Weighted cluster bounds for the Hubbard model on the decorated triangular lattice at n = 1/2

Spin-½ electrons move on an infinite two-dimensional lattice with sites A, B, C and D in each cell. Each cell's bonds, with the far end's cell offset in brackets, are A–B, A–C, A–D, B–A(1,0), C–A(0,1), D–A(1,1). Coordination numbers are 6 for A, and 2 for B, C and D.

  H = −Σ_bonds t T_ij + Σ_sites U d_i,

with T_ij = Σ_σ (c†_iσ c_jσ + h.c.), n_i = n_i↑ + n_i↓ and d_i = n_i↑ n_i↓. Here t = 1 and U = 4. There are n = 1/2 electrons per site, or 2 per cell, and e is the ground-state energy per site. How well do clusters of 2 to 8 sites, and stars, bound e from below?

Bounds are rounded outwards (lower ones down, upper ones up), and levels are rounded down unless marked “about”. Unless stated otherwise, gaps and percentages come from the printed numbers.

Single bonds. Sharing each site's terms equally among its bonds writes H − μ Σ n_i, with μ = −1.8, as a sum of two-site operators h.
  6 per cell (1 = A, 2 = B): h = −T_12 + (2/3) d_1 + 2 d_2 + 0.3 n_1 + 0.9 n_2. Its covalent and two ionic singlets form [[1.2, −√2, −√2], [−√2, 19/15, 0], [−√2, 0, 3.8]]. With N = 0 to 4 electrons the lowest levels are 0, 0.6 − 0.1√109 ≥ −0.4441, −0.4420, 47/15 − (1/30)√1741 ≥ 1.7424 and 76/15.
A cell has ⟨Σ n_i⟩ = 2, so e ≥ [6 × (−0.4441) − 1.8 × 2]/4 ≥ −1.5662.

Stars. Give each site its own terms, with μ = −0.5, and half of each of its bonds. Its neighbours then enter through a single orbital 2, with hopping ½√(Σt²).
  A: Σt² = 6 × 1², so h = −√1.5 T_12 + 4 d_1 + 0.5 n_1, with lowest levels 0, −1, −1.7060, 2.75 − 0.25√105 ≥ 0.1882 and 5 for N = 0 to 4.
  B, C and D: Σt² = 2 × 1², so h = −√0.5 T_12 + 4 d_1 + 0.5 n_1, with lowest levels 0, −0.5, −0.8490, 2.75 − 0.25√89 ≥ 0.3915 and 5 for N = 0 to 4.
So e ≥ [−1.7060 + 3 × (−0.8490) − 0.5 × 2]/4 ≥ −1.3133.

Upper bounds come from trial states. Uncorrelated sites, filled at random so as to minimize just the on-site terms, have energy 0. A Hartree–Fock state with no appreciable local spins and about equal densities on equivalent sites gives e ≤ −0.8979. Separate strips holding 8/9 of the bonds, in matrix-product states of bond dimension 120, give e ≤ −0.8906. A gap is the distance from a lower bound to −0.8979, relative to the energy 0.8979 gained over the uncorrelated sites.

Anderson's clusters. Averaging a ground state over the lattice's symmetries keeps its energy and gives equivalent terms equal means. The equivalent sites are B ~ C ~ D. So if a cluster operator h has the same total coefficient, for each type of term, as one cell of H − μ Σ n_i, then 4e − 2μ = ⟨h⟩, which is at least the lowest level λ of h over all sectors of particle number and Sᶻ. Each bound has its own best μ, and a cluster's means refer to a mixture of the lowest states of h with the right density. The table gives the lower bound on e when each total is shared equally, and when the shares are optimized. Sites are named by position, so B10 is site B of cell (1,0).
row | sites | shape | bonds | largest sector | equal weights | optimized | gap | seconds
(a) | A00 B00 D00 | path | 2 | 9 | −1.4897 | −1.4897 | 66% | <0.1
(b) | A00 B00 A10 | path | 2 | 9 | −1.4892 | −1.4892 | 66% | <0.1
(c) | A00 B00 C00 D00 | star | 3 | 36 | −1.4812 | −1.4812 | 65% | <0.1
(d) | A00 B00 D00 A10 | path | 3 | 36 | −1.4438 | −1.3792 | 54% | <0.1
(e) | A00 B00 D00 A10 C10 | path | 4 | 100 | −1.3777 | −1.3295 | 48% | 0.1
(f) | A00 B00 D00 A10 A11 | path | 4 | 100 | −1.3492 | −1.3193 | 47% | 0.2
(g) | A00 B00 D00 A10 C10 A11 | 6-ring | 6 | 400 | −1.1597 | −1.1597 | 29% | 0.2
(h) | A00 B00 C00 D00 A01 B01 A11 | 6-ring, one dangling site | 7 | 1225 | −1.1934 | −1.1529 | 28% | 1
(i) | D00 B01 C10 A11 B11 C11 D11 | star | 6 | 1225 | −1.0118 | −1.0118 | 13% | 0.6
(j) | A00 B00 C00 D00 A01 B01 C10 A11 | 6-ring, two dangling sites | 8 | 4900 | −1.2032 | −1.1454 | 28% | 11
(k) | A00 D00 B01 C10 A11 B11 C11 D11 | tree | 7 | 4900 | −1.1521 | −1.0110 | 13% | 7
With equal weights (h), (j) and (k) each lose to some smaller cluster. At equal size, optimized (i) beats (h) and (k) beats (j) despite having fewer bonds.

Number the sites as listed, from 1. Row (d) has bonds 12 13 24. Its optimized weights, at μ = −1, round to
  h = −2.57 T_12 − 1.43 T_13 − 2 T_24 + 2.99 d_1 + 1.01 d_4 + 9.7 d_2 + 2.3 d_3 + 0.88 n_1 + 0.12 n_4 + 2.67 n_2 + 0.33 n_3.
With 0, 1, 2, … electrons the lowest levels are about 0.00, −2.13, −3.515, −3.521, −3.00, −0.29, 3.11, 10.60, 24.00. The proved minimum gives e ≥ [−3.5213 − 1 × 2]/4 ≥ −1.3804. A separate certificate, not shown, has less rounded coefficients, and its own minimum over all particle numbers gives −1.3792.

Row (e) has bonds 12 13 24 45. Its optimized weights, at μ = −1.28, round to
  h = −4.26(T_12 + T_24)/2 − 1.74(T_13 + T_45)/2 + 4(d_1 + d_4)/2 + 9.74 d_2 + 2.26(d_3 + d_5)/2 + 1.28(n_1 + n_4)/2 + 2.82 n_2 + 1.02(n_3 + n_5)/2.
The levels are about 0.00, −1.71, −2.757, −2.758, −2.50, −1.20, 0.51, 3.03, 6.00, 12.83, 26.24. The proved minimum gives e ≥ [−2.7585 − 1.28 × 2]/4 ≥ −1.3297. A separate certificate with less rounded coefficients gives −1.3295.

Row (f) has bonds 12 13 24 35. Its optimized weights, at μ = −1.28, round to
  h = −3.76(T_12 + T_13)/2 − 2.24(T_24 + T_35)/2 + 3.78 d_1 + 0.22(d_4 + d_5)/2 + 12(d_2 + d_3)/2 + 0.57 n_1 + 0.71(n_4 + n_5)/2 + 3.84(n_2 + n_3)/2.
The levels are about 0.00, −1.74, −2.64, −2.717, −2.718, −2.03, −1.01, 2.41, 8.18, 16.79, 26.24. The proved minimum gives e ≥ [−2.7179 − 1.28 × 2]/4 ≥ −1.3195. A separate certificate with less rounded coefficients gives −1.3193.

Row (k) has bonds 12 25 35 45 56 57 58. In its certificate, at μ = 0.19, h is the sum over rows of the coefficient times the average of the operators.
operators | equal share | mean at equal shares (uncertified) | optimized coefficient, rounded
T_ij, total −6:
  T_12 | 1/7 | 1.67 | −0.05
  T_25 | 1/7 | 0.56 | −1.04
  T_35, T_45, T_56, T_57, T_58 | 5/7 | 0.83 | −4.91
d_i on A, total 4:
  d_1 | 1/2 | 0.11 | −0.01
  d_5 | 1/2 | 0.15 | 4.01
d_i on B, C and D, total 12:
  d_2 | 1/6 | 0.14 | 2.22
  d_3, d_4, d_6, d_7, d_8 | 5/6 | 0.01 | 9.78
n_i on A, total −0.19:
  n_1 | 1/2 | 0.97 | 0.02
  n_5 | 1/2 | 0.84 | −0.21
n_i on B, C and D, total −0.57:
  n_2 | 1/6 | 0.99 | −0.04
  n_3, n_4, n_6, n_7, n_8 | 5/6 | 0.24 | −0.53
The levels are about 0.00, −2.58, −4.420, −4.425, −4.430, −4.422, −4.425, −4.402, −4.32, −4.00, −2.36, −0.63, 1.12, 2.87, 4.86, 9.02, 14.48. The proved minimum gives e ≥ [−4.4299 + 0.19 × 2]/4 ≥ −1.0125. A separate certificate with less rounded coefficients gives −1.0110. Equal weights let ⟨T_12⟩ exceed ⟨T_25⟩ by 1.11, and the optimum brings both to about 0.77.

Reweighting (k) gains 0.1411, or 56% of its gap at equal weights. By the unrounded bounds of separate runs, reweighting only T_ij gives 55% of that gain, only n_i gives 47% and only d_i gives 44%. Reweighting all but T_ij gives 69%, all but n_i gives 95% and all but d_i gives 59%.

The gap 0.1131 of (k) splits among the terms of H by the difference of their uncertified means:
term | coefficient per site | mean in the bound | in the best trial state | part of the gap
T_ij | −1.5 | 0.7650 | 0.7879 | −0.034
d_i on A | 1 | 0.1046 | 0.1678 | 0.063
d_i on B, C and D | 3 | 0.0106 | 0.0387 | 0.084

Result: −1.0110 ≤ e ≤ −0.8979, a gap of 13%. The lower bound comes from the separate certificate for row (k).